Closed-walk bounds for the Γ-matrix Kitaev model on a planar tiling (3.5.3.5; 3.5.4.5; 4.5.4.5), K = (3, 3, 1)

Spins 3/2, each with five anticommuting Hermitian matrices Γ that square to 1, sit on an infinite planar tiling with the polygons (3.5.3.5; 3.5.4.5; 4.5.4.5) around its vertices. Its 2D cell has five sites (A1, A2, B1, B2, C), and B2(1,0) is B2 shifted by (1,0) cells. Each cell's ten bonds form three symmetry classes:
class 1, K₁ = 3: A1–B1, A1–B2(1,0), A2–B1, A2–B2 (making chains)
class 2, K₂ = 3: B1–B2, B1–B2(1,0) (making chains)
class 3, K₃ = 1: A1–C(0,−1), A1–C(1,−1), A2–C, A2–C(−1,0) (making one-dimensional strands)
A site uses a different Γ for each of its bonds in H = Σ K ΓᵢΓⱼ. Bound the ground-state energy per site, e, without assuming a flux sector.

Bounds are rounded outwards (lower ones down, upper ones up), and any percentage after “over” down. Gaps come from the printed bounds.

Kitaev's mapping turns H into free Majorana fermions with conserved bond signs uᵢⱼ = −uⱼᵢ = ±1. For the best signs, e = −⟨|ε|⟩/2, averaged over the eigenvalues ε of Mᵢⱼ = iKuᵢⱼ. Row sums show |ε| ≤ 12. The moments μₙ = ⟨εⁿ⟩ count closed walks, and odd loops cancel against their reverses. Let w₁, w₂, w₃ be the mean product of iu around these loops, from −1 (π flux) to 1:
w₁: A1–C(0,−1)–A2(1,−1)–C(1,−1), one square a cell
w₂: A2–B2–B1–B2(1,0)–A2(1,0)–C, four hexagons a cell
w₃: A1–B1–A2–C–A2(1,0)–B2(1,0), two hexagons a cell
With ΣK² = 20 at A1, 36 at B1 and 4 at C,
  μ₂ = 116/5
  μ₄ = 5836/5 + (8/5)w₁
  μ₆ = 69100 + (528/5)w₁ + (3888/5)w₂ + (1944/5)w₃
  μ₈ = 21806148/5 + 7776w₁ + 108864w₂ + (230688/5)w₃ + (41504/5)v
where −1 ≤ v ≤ 1 averages the 17 further loops a cell that 8 steps can trace.

Cauchy–Schwarz gives e ≥ −√μ₂/2 ≥ −2.4084. An even polynomial that touches t = |ε| from above at 3 and 8 uses more:
  83520 + 13465t² − 170t⁴ + t⁶ − 63888t = (t − 3)²(t − 8)²(145 + 22t + t²) ≥ 0.
Averaging gives 63888⟨|ε|⟩ ≤ 266584 − (832/5)w₁ + (3888/5)w₂ + (1944/5)w₃, which is at most 1339584/5, at w₁ = −1, w₂ = 1 and w₃ = 1. So e ≥ −13954/6655 > −2.0968.

For a trial sector, take u = 1 along each bond as listed, but −1 on A2–C(−1,0), A2(0,1)–B1(0,1), B1(0,1)–B2(0,1) and A1(0,1)–C, repeated by (2,0) and (1,−1). Then w₁ = −1, w₂ = 1 and w₃ = 1, and this sector has μ₄ = 5828/5 and μ₆ = 350804/5. Hölder's inequality gives e ≤ −√(μ₂³/μ₄)/2 ≤ −1.6365, and polynomials under |ε| of degree 8, 12 and 60 give −1.8510, −1.9340 and −2.0187. An uncertified band sum is −2.0193.

Any even polynomial above |ε| on [0, 12] bounds e from below once every loop is given its worst flux. A linear program picks one of each degree, and Sturm's theorem checks it. The last two columns describe the uncertified optimum, and like the gap they use the loop relations.
degree | loop types | e ≥ | with loop relations | relative gap to −2.0187 | touches at t | w₁, w₂, w₃
2 | 0 | −2.4084 | −2.4084 | 19% | 4.8 | –
4 | 1 | −2.2816 | −2.2816 | 13% | 4.2, 12.0 | −1
6 | 3 | −2.0920 | −2.0920 | 3.6% | 2.6, 7.9 | −1, 1, 1
8 | 9 | −2.0795 | −2.0794 | 3.0% | 2.5, 7.7, 12.0 | −1, 1, 1
10 | 28 | −2.0468 | −2.0458 | 1.3% | 2.0, 5.8, 8.3 | −1, 1, 1
12 | 131 | −2.0442 | −2.0425 | 1.2% | 2.0, 5.6, 8.2, 12.0 | −1, 1, 1
The 3156 loop relations at degree 12 are among the linear inequalities that follow when two loops' signs fix that of a third.

The best lower bound is the table's entry for degree 12 with loop relations, from a separate polynomial that isn't printed. So −2.0425 ≤ e ≤ −2.0187. At degree 12 with the loop relations, w₂ ≤ −0.77 would force e ≥ −2.0185, so over 11% of those hexagons have zero flux; and w₃ ≤ −0.63 would force e ≥ −2.0185, so over 18% of those hexagons have zero flux. The 0.0238 between the bounds is too wide for this energy argument to fix the sign of w₁, w₂ or w₃.